Exactly solvable pieces for the SU(4) Heisenberg model on the frustrated bilayer honeycomb lattice, J = (1/4, 1/2, 1)

SU(4) spins, each with four colours, sit on the infinite frustrated bilayer honeycomb lattice. Its 2D cell has four sites (A1 to A4), and A4(−1,0) is A4 shifted by (−1,0) cells. Each cell's 14 bonds form three symmetry classes:
class 1, J₁ = 1/4: A1–A4, A1–A4(−1,0), A1–A4(0,−1), A2–A3, A2–A3(1,0), A2–A3(0,1) (in a layer, making separate nets)
class 2, J₂ = 1/2: A1–A3, A2–A4 (rungs, making dimers)
class 3, J₃ = 1: A1–A2, A1–A2(−1,0), A1–A2(0,−1), A3–A4, A3–A4(−1,0), A3–A4(0,−1) (diagonals between the layers, making separate nets)
H = Σ J Pᵢⱼ counts each bond once, and Pᵢⱼ swaps two sites' colours. Bound the ground-state energy per site, e.

Decimal bounds are rounded outwards (lower ones down, upper ones up). Gaps and percentages come from the printed numbers.

Let pₖ be the mean of ⟨P⟩ over class k. The classes have 3/2, 1/2 and 3/2 bonds per site, so e = (3/8)p₁ + (1/4)p₂ + (3/2)p₃. An operator inequality on a small piece, averaged over its symmetry copies, constrains p₁, p₂ and p₃ in any state. Minimizing e under such constraints gives a lower bound. A piece's sites are numbered as listed. The sum C of all swaps within a set equals Σ (column − row) over the boxes of its Young diagram, which has at most four rows, and subsets' diagrams combine by the Littlewood–Richardson rule. Diagrams are given by row lengths, in the order of the C terms.

Single bonds allow −1 ≤ p₁, p₂, p₃ ≤ 1, so e ≥ −17/8, with the optimum p = (−1, −1, −1).

Stars.
(a) On the four-arm star {A1, A2, A3, A2(−1,0), A2(0,−1)}, P₁₂+P₁₃+P₁₄+P₁₅ = C(1…5) − C(2…5) has minimum −3, at [2,1³] [2,1,1] (C = −5, −2), and next −2, for example at [2,2,1] [2,2] (C = −2, 0). Its bonds 1–3 (class 2) and 1–2, 1–4, 1–5 (class 3) give p₂ + 3p₃ ≥ −3, which the last optimum's −4 violates.
(b) The four-arm star {A1, A2, A4, A2(−1,0), A2(0,−1)} has the levels of (a). Its bonds 1–3 (class 1) and 1–2, 1–4, 1–5 (class 3) give p₁ + 3p₃ ≥ −3, which the last optimum's −4 violates.
(c) On the six-arm star {A1, A2, A4, A2(−1,0), A2(0,−1), A4(−1,0), A4(0,−1)}, P₁₂+P₁₃+P₁₄+P₁₅+P₁₆+P₁₇ = C(1…7) − C(2…7) has minimum −3, at [2³,1] [2³] (C = −6, −3), [3,2,1,1] [3,2,1] (C = −3, 0) and [4,1³] [4,1,1] (C = 0, 3), and next −2. Its bonds 1–3, 1–6, 1–7 (class 1) and 1–2, 1–4, 1–5 (class 3) give 3p₁ + 3p₃ ≥ −3, which the last optimum's −6 violates.
By (a), (b) and (c), e = (1/4)(p₂ + 3p₃) + (3/16)(p₁ + 3p₃) + (1/16)(3p₁ + 3p₃) ≥ −3/4 − 9/16 − 3/16 = −3/2, now at p = (0, 0, −1).

Simplices gain nothing, as p = (0, 0, −1) still satisfies the one inequality kept for these pieces: p₁ + p₂ + p₃ ≥ −3, from equal weights on the triangle {A1, A2, A3}.

Complete multipartite pieces.
(d) On the complete multipartite graph of 1 + 1 + 6 sites {A1, A3, A2, A4, A2(−1,0), A2(0,−1), A4(−1,0), A4(0,−1)}, the sum of the 13 swaps = C(1…8) − C(3…8) has minimum −5, at [2⁴] [2³] (C = −8, −3), [3,3,1,1] [3,3] (C = −2, 3), [4,2,1,1] [4,2] (C = 0, 5) and others, and next −4. Its six class-1, one class-2 and six class-3 bonds give 6p₁ + p₂ + 6p₃ ≥ −5, which the last optimum's −6 violates.
By p₃ ≥ −1, (a) and (d), e = (9/16)p₃ + (3/16)(p₂ + 3p₃) + (1/16)(6p₁ + p₂ + 6p₃) ≥ −9/16 − 9/16 − 5/16 = −23/16, now at p = (1/6, 0, −1).

Pieces with weighted inner bonds.
(e) On the 5-site piece {A1, A3, A4, A4(−1,0), A4(0,−1)}, 4(P₂₃+P₂₄+P₂₅) + P₁₂+P₁₃+P₁₄+P₁₅ = C(1…5) + 3C(2…5) − 4C(3…5) has minimum −11, at [2,1³] [1⁴] [1³] (C = −5, −6, −3) and [2,1³] [2,1,1] [2,1] (C = −5, −2, 0), and next −8, at [2,2,1] [2,1,1] [2,1] (C = −2, −2, 0). Its bonds 1–3, 1–4, 1–5 (class 1), 1–2 (class 2) and 2–3, 2–4, 2–5 (class 3), counted with their weights, give 3p₁ + p₂ + 12p₃ ≥ −11, which the last optimum's −23/2 violates.
(f) On the 8-site piece {A1, A2, A2(−1,0), A2(0,−1), A3, A4, A4(−1,0), A4(0,−1)}, P₁₂+P₁₃+P₁₄+P₁₅+P₁₆+P₁₇+P₁₈+P₅₆+P₅₇+P₅₈ = C(1…8) − C(2…8) + C(5…8) − C(6…8) has minimum −5, at [2⁴] [2³,1] [1⁴] [1³] (C = −8, −6, −6, −3), [3,2,2,1] [3,2,2] [2,1,1] [2,1] (C = −4, −1, −2, 0), [3,3,1,1] [3,3,1] [2,1,1] [2,1] (C = −2, 1, −2, 0) and others, and next −4. Its bonds 1–6, 1–7, 1–8 (class 1), 1–5 (class 2) and 1–2, 1–3, 1–4, 5–6, 5–7, 5–8 (class 3) give 3p₁ + p₂ + 6p₃ ≥ −5, which the last optimum's −11/2 violates.
By (a), (e) and (f), e = (1/8)(p₂ + 3p₃) + (1/16)(3p₁ + p₂ + 12p₃) + (1/16)(3p₁ + p₂ + 6p₃) ≥ −3/8 − 11/16 − 5/16 = −11/8, now at p = (1/3, 0, −1).

Trial states give upper bounds.
A group of n sites, antisymmetrized in n colours, has P = −1 inside. Between groups of n and m sites with s colours in common, ⟨P⟩ = s/(nm).
Colour {A1, A2(0,−1)} with 1,2, {A2, A1(0,1)} with 3,4, {A3, A4(0,−1)} with 1,4 and {A4, A3(0,1)} with 2,3, and repeat by (1,0) and (1,−2). Then p₁ = 1/4, p₂ = 1/4 and p₃ = (4 × (−1) + 8 × 0)/12 = −1/3, so e ≤ −11/32 = −0.34375.
Colour {A1, A2, A3, A4} with 1,2,3,4, and repeat in every cell. Then p₁ = (2 × (−1) + 4 × 1/4)/6 = −1/6, p₂ = −1 and p₃ = (2 × (−1) + 4 × 1/4)/6 = −1/6, so e ≤ −9/16 = −0.5625.
Random colours have e = 17/32, and the second state gains 35/32 on that.

Each row keeps the pieces above it, except in the last column. Gaps run from the exact fractions above to the −9/16 of the second state, relative to that gain.
pieces added | inequalities kept for these pieces (the strongest for each left side) | e ≥ | gap | e ≥ from these and single bonds
single bonds | 6 | −2.1250 | 143% | −2.1250
stars | 17 | −1.5000 | 86% | −1.5000
simplices | 1 | −1.5000 | 86% | −2.1250
complete multipartite pieces | 4 | −1.4375 | 80% | −1.6250
pieces with weighted inner bonds | 96 | −1.3750 | 74% | −1.3750
The last column also rests on:
  −3p₁ + p₂ + 3p₃ ≥ −4, from weights 1 (1–2, 1–3, 1–4, 1–5) and −1 (2–3, 2–4, 2–5) on the 5-site piece {A1, A3, A2, A2(−1,0), A2(0,−1)}
  for complete multipartite pieces, e = (3/16)p₂ + (9/8)p₃ + (1/16)(6p₁ + p₂ + 6p₃) ≥ −3/16 − 9/8 − 5/16 = −13/8
  for pieces with weighted inner bonds, e = (1/16)(−3p₁ + p₂ + 3p₃) + (1/32)(3p₁ + p₂ + 12p₃) + (5/32)(3p₁ + p₂ + 6p₃) ≥ −1/4 − 11/32 − 25/32 = −11/8
Of the inequalities kept in all rows together, 110 aren't printed above, as no bound in the table needs them.

So −1.3750 ≤ e ≤ −0.5625. The second state leaves slack 3/2 in (a), 15/2 in (e) and 5/2 in (f). Multiplied by 1/8, 1/16 and 1/16, that is 23%, 58% and 19% of the gap of 13/16. With e ≤ −9/16, single bonds and the lettered inequalities force p₁ ≥ −0.612; p₃ ≤ −0.055. Separable pairs have p₃ ≥ 0, so there are entangled bonds in class 3.

Varying J₁ alone needs no new inequality. The bound is then a broken line:
J₁ | optimal p | e ≥
0 to 1/2 | (1/3, 0, −1) | −3/2 + (1/2)J₁
1/2 to 1 | (0, 1, −1) | −5/4
1 to 2 | (−1, 1, 0) | 1/4 − (3/2)J₁